Shooting with a truncated series for a Coulomb-plus-quadratic potential in four dimensions

A particle in four dimensions has H = −∇² + V with V = r²/5 − 2/r (ħ²/2m = 1). E₀ is its lowest energy with angular momentum ℓ = 1. Enclose E₀ with a few terms of a Taylor series.

Bounds are rounded outwards (lower ones down, upper ones up). Gaps and percentages come from the rounded numbers as printed.

Writing ψ = rYf(r), with Y a spherical harmonic, makes f a radial function in 6 dimensions, with ∇²f = f″ + 5f′/r and weight r⁵.

Solve (H − E)Pφ = 0 by a series P = Σcₙrⁿ with c₀ = 1, and cut it off, leaving (H − E)Pφ = Rφ. If P > 0 and R ≥ 0, Barta's inequality gives E₀ ≥ E. If R ≤ 0 up to a first zero of P, then Pφ cut off there is a trial state, and E₀ ≤ E.

With E = 4/3 and φ = e^(−3r/2), n(n + 4)cₙ = (3n + 5/2)cₙ₋₁ − (43/12)cₙ₋₂ + (1/5)cₙ₋₄. So c₁ = (11/2)/5 = 11/10 and c₂ = (187/20 − 43/12)/12 = 173/360. Stopping there,
  P = 173r²/360 + 11r/10 + 1 > 0
  R = 173r⁴/1800 + 11r³/50 − 1315r²/864 + 1141r/720 = r(r − 2)²(173r/1800 + 47/450) + (1/2)r(r − 3/2)² + 49r²/4320 + 151r/3600 ≥ 0
so E₀ ≥ 4/3 > 1.33.

With E = 2 and φ = e^(−3r/2), n(n + 4)cₙ = (3n + 5/2)cₙ₋₁ − (17/4)cₙ₋₂ + (1/5)cₙ₋₄. So c₁ = (11/2)/5 = 11/10, c₂ = (187/20 − 17/4)/12 = 17/40, c₃ = (391/80 − 187/40)/21 = 17/1680 and c₄ = (493/3360 − 289/160 + 1/5)/32 = −613/13440. Stopping there,
  P(5) = 1 + 11/2 + 85/8 + 425/336 − 76625/2688 < 0
  −R = 613r⁶/67200 − 17r⁵/8400 − 74953r⁴/268800 + 27829r³/44800 = (613/67200)r⁴(r − 7/2)² + (277/4480)r³(r − 19/6)² + 9r⁴/8960 + 937r³/806400 ≥ 0 up to r = 5
so E₀ ≤ 2.

So 1.33 ≤ E₀ ≤ 2.00, a gap of 41% of the kinetic energy (1.62). Numerically (uncertified) E₀ ≈ 1.745. On the same scale the lower bound misses it by 26%, and the upper by 16%.